Ground-state phase diagram of the hard-core lattice gas on the checkerboard lattice

The infinite checkerboard lattice consists of the integer points (x, y) with x + y odd, with metric R² = x² + y². Only symmetries that also keep the grid of points with x and y both even count. Each site has an occupation n = 0 or 1, and H = Σ V nᵢnⱼ − Σ μ nᵢ, counting each pair once, with couplings labelled by symmetry class. No two particles may form a pair of class 1, 2 or 2′.

class | R² | example | pairs per site
1 | 2 | (1,0) to (0,1) | 2
2 | 4 | (−1,0) to (1,0) | 1
2′ | 4 | (0,1) to (2,1) | 1
3 | 8 | (−1,0) to (1,2) | 2
4 | 10 | (3,0) to (0,1) | 4
5 | 16 | (−3,0) to (1,0) | 1

Bound the ground-state energy per site, E₀, for all real V₃, V₄, V₅ and μ.

With spatial averages θ = ⟨n⟩ and P = ⟨nᵢnⱼ⟩, the energy per site is E = −μθ + 2V₃P₃ + 4V₄P₄ + V₅P₅. An inequality that holds in every state of a small cluster can be averaged over all the cluster's symmetry images. That makes it a linear constraint on these moments in any configuration, periodic or not. Below, a, b, c, … are the values on a cluster's sites, in order, and brackets give the classes of their pairs.

On the right triangle a (−1,0), b (3,0), c (1,2) [ac, bc in class 3; ab in 5], the integer N = a+b−c has ⟨N⟩ = θ and ⟨N²⟩ = 3θ − 4P₃ + 2P₅, so N(N−1) ≥ 0 gives L₁ = θ − 2P₃ + P₅ ≥ 0.
On the 4-site cluster a (0,−1), b (−3,0), c (1,0), d (0,1) [ac, ad, cd excluded; ab, bd in 4; bc in 5], N = a−b+c+d has ⟨N⟩ = 2θ and ⟨N²⟩ = 4θ − 4P₄ − 2P₅, so N(N−1) ≥ 0 gives L₂ = θ − 2P₄ − P₅ ≥ 0.
On a (0,−1), b (2,−1), c (−1,0), d (1,0), e (3,0), f (0,1), g (2,1) [ab, ac, ad, af, bd, be, bg, cd, cf, de, df, dg, eg, fg excluded; ag, bf in 3; ae, bc, cg, ef in 4; ce in 5], N = a+b+c+d+e+f+g has ⟨N⟩ = 7θ and ⟨N²⟩ = 7θ + 4P₃ + 8P₄ + 2P₅, so (N−1)(N−2) ≥ 0 gives L₃ = 1 − 7θ + 2P₃ + 4P₄ + P₅ ≥ 0.
On a (0,−1), b (2,−1), c (−1,0), d (1,0), e (0,1), f (2,1), g (1,2) [ab, ac, ad, ae, bd, bf, cd, ce, de, df, dg, ef, eg, fg excluded; af, be, cg in 3; ag, bc, bg, cf in 4], N = a+b+c+d+e+f+g has ⟨N⟩ = 7θ and ⟨N²⟩ = 7θ + 6P₃ + 8P₄, so (N−1)(N−2) ≥ 0 gives L₄ = 1 − 7θ + 3P₃ + 4P₄ ≥ 0.
On a (0,−1), b (2,−1), c (−1,0), d (1,0), e (3,0), f (0,1), g (2,1), k (1,2) [ab, ac, ad, af, bd, be, bg, cd, cf, de, df, dg, dk, eg, fg, fk, gk excluded; ag, bf, ck, ek in 3; ae, ak, bc, bk, cg, ef in 4; ce in 5], N = a+b+c+d+e+f+g+k has ⟨N⟩ = 8θ and ⟨N²⟩ = 8θ + 8P₃ + 12P₄ + 2P₅, so (N−1)(N−2) ≥ 0 gives L₅ = 1 − 8θ + 4P₃ + 6P₄ + P₅ ≥ 0.
On a (0,−1), b (2,−1), c (−1,0), d (1,0), e (3,0), f (0,1), g (2,1), k (−1,2), l (1,2), m (0,3), add these lines, whose means follow the arrows:
  −(a + b + c + d + f + g + k + l) → −8θ
  ag + bf + cl + dk → 4P₃
  ae + ak + al + bc + bl + cg + cm + gk → 8P₄
  bk − em → 0, in a further class 6, with R² = 18
Over 43 allowed states the least sum is −1, so L₆ = 1 − 8θ + 4P₃ + 8P₄ ≥ 0.

These, with the obvious P₃ ≥ 0, P₄ ≥ 0 and P₅ ≥ 0, enclose a polytope with 9 vertices. As E is linear, its least value at a vertex bounds E₀ from below.

vertex | k with Lₖ = 0 | θ | P₃ | P₄ | P₅ | E
I | 1, 2 | 0 | 0 | 0 | 0 | 0
II | 1, 2, 3, 4, 6 | 1/4 | 1/4 | 0 | 1/4 | (2V₃ + V₅ − μ)/4
III | 1, 3, 5, 6 | 1/6 | 1/12 | 0 | 0 | (V₃ − μ)/6
IV | 1, 2, 3 | 1/4 | 1/8 | 1/8 | 0 | (V₃ + 2V₄ − μ)/4
V | 2, 6 | 1/8 | 0 | 0 | 1/8 | (V₅ − μ)/8
VI | 5, 6 | 1/8 | 0 | 0 | 0 | −μ/8
VII | 2, 3, 4, 5 | 1/5 | 0 | 1/10 | 0 | (2V₄ − μ)/5
VIII | 2, 4, 5, 6 | 1/6 | 0 | 1/24 | 1/12 | (2V₄ + V₅ − 2μ)/12
IX | 3, 4, 5, 6 | 3/16 | 1/16 | 1/32 | 1/16 | (2V₃ + 2V₄ + V₅ − 3μ)/16

Periodic structures realize these:
I: the empty lattice.
II: particles only at (0,1), with periods (2,2), (2,−2) (4-site √2×√2 cell).
III: particles only where 2x + y ≡ 0 mod 6 (6-site cell).
IV: particles only where 3x + y ≡ 1 mod 8 (8-site cell).
V: particles only at (0,1), with periods (4,0), (0,4) (8-site 2×2 cell).
VI: particles only where 2x + y ≡ 1 mod 8 (8-site cell).
VII: particles only where 2x − y ≡ 0 mod 5 (10-site √5×√5 cell).
VIII: particles only where 3x − y ≡ 1 mod 12 (12-site cell).
IX: particles only where 4x + y ≡ 0, 1, 7 mod 16 (16-site cell).

As all 9 are realized, the bound is always exact. A realized vertex is a ground state wherever no adjacent vertex (in brackets) is lower, for example:
VII: μ ≥ 2V₄ (I), 10V₃ + 5V₅ ≥ 8V₄ + μ (II), 5V₃ + μ ≥ 12V₄ (III), 5V₃ + 2V₄ ≥ μ (IV), 3μ ≥ 16V₄ (VI), 5V₅ + 2μ ≥ 14V₄ (VIII), 10V₃ + 5V₅ + μ ≥ 22V₄ (IX).
VIII: 6V₃ + 2V₅ ≥ 2V₄ + μ (II), V₅ + μ ≥ 4V₄ (V), μ ≥ 4V₄ + 2V₅ (VI), 14V₄ ≥ 5V₅ + 2μ (VII), 6V₃ ≥ 2V₄ + V₅ + μ (IX).
IX: 6V₃ + 3V₅ ≥ 2V₄ + μ (II), 2V₃ + μ ≥ 6V₄ + 3V₅ (III), 22V₄ ≥ 10V₃ + 5V₅ + μ (VII), 2V₄ + V₅ + μ ≥ 6V₃ (VIII).

The last table starts from the box in which each moment has its own range, and admits the Lₖ by cluster size. It counts the region's vertices and those that a structure realizes. The searches whose results were kept took 0.2 s, with candidate clusters and inequalities already listed.

inequalities | vertices | realized | relative volume
none | 16 | 1 | 19400
up to 3 sites | 14 | 1 | 9700
up to 4 sites | 7 | 1 | 808
up to 7 sites | 7 | 5 | 1.07
up to 8 sites | 8 | 6 | 1.04
up to 10 sites | 9 | 9 | 1.00